The lowest S level of three bosons on a centre of charge 4, by a homotopy in the repulsion

Three identical spinless bosons of unit mass and charge −1 move around a fixed charge Z = 4. In the continuum and in atomic units, H = Σᵢ(pᵢ²/2 − 4/rᵢ) + Σᵢ<ⱼ 1/rᵢⱼ. The sector S has L = 0 and even parity, with multiplets at E₁ ≤ E₂ ≤ …. Enclose E₁, starting from the fact that E₄ and the levels below it are at least what they would be without repulsion.

Bounds on energies are rounded outwards (lower ones down, upper ones up). Gaps and distances come from the printed numbers.

In lengths 1/Z, H/Z² = H₀ + λV, where H₀ is hydrogenic, V is the repulsion and λ = 1/Z. As V ≥ 0, each level eₖ(λ) rises with λ, so a lower bound proved at one λ holds at all larger ones. Near λ = 0:
k | configuration | eₖ(0) | slope
1 | 1s³ | −3/2 ≥ −1.50000 | 1.8750
2 | 1s²2s | −9/8 ≥ −1.12500 | 1.0886
3 | 1s²3s | −19/18 ≥ −1.05556 | 0.8355
4 | 1s²4s | −33/32 ≥ −1.03125 | 0.7449

Temple's inequality needs a lower bound on e₂ above the trial energy. To first order, e₁ passes e₂(0) at Z = 1.8750/0.37500 = 5.00. So we start higher, from ρ = e₄(0), and raise λ, if there's room, until the level beneath has nearly reached ρ. The Lehmann–Goerisch method, in ball arithmetic, then bounds all levels under ρ from below, and the best bound so far on the top one is the next ρ. The trial functions are sums of Gaussians exp(−Σ aᵢⱼ rᵢ·rⱼ), projected on S.

1. λ = 0.0289, with ρ = −1.03125 ≤ e₄. First order would put e₃ at −1.0314. With 320 Gaussians (67 s) the Ritz values are −1.44648, −1.09403 and −1.03170, and the lower bounds −1.44649, −1.09405 and −1.03247. The top Ritz value is 0.00045 below ρ, and the new bound on e₃ is 0.00077 below that.
2. λ = 0.089, with ρ = −1.03247 ≤ e₃. First order would put e₂ at −1.0281. With 280 Gaussians (42 s) the Ritz values are −1.33948 and −1.03282, and the lower bounds −1.33950 and −1.03445. The top Ritz value is 0.00035 below ρ, and the new bound on e₂ is 0.00163 below that.

So E₂ ≥ −1.03445Z² for every Z ≤ 11.2. The chain has kept 97% of the distance from e₂(0) to e₄(0). With this ρ, one vector of 240 Gaussians, reoptimized for each Z, gives the following, where gaps are relative to the upper bound's rise above e₁(0).
Z | e₁ ≤ | distance below ρ | e₁ ≥ | gap
4 | −1.081246 | 0.046796 | −1.081251 | 0.0012%
5 | −1.157035 | 0.122585 | −1.157037 | 0.00058%
7 | −1.248513 | 0.214063 | −1.248515 | 0.00080%

For Z = 4, multiplying by 16 gives −17.3000160 ≤ E₁ ≤ −17.2999360 and E₂ − E₁ ≥ 0.74. The bare e₂(0) would have been 0.044 too low. No such chain can start above H₀'s continuum, which is no higher than −1 in this sector. To first order e₁ gets there at Z = 3.8.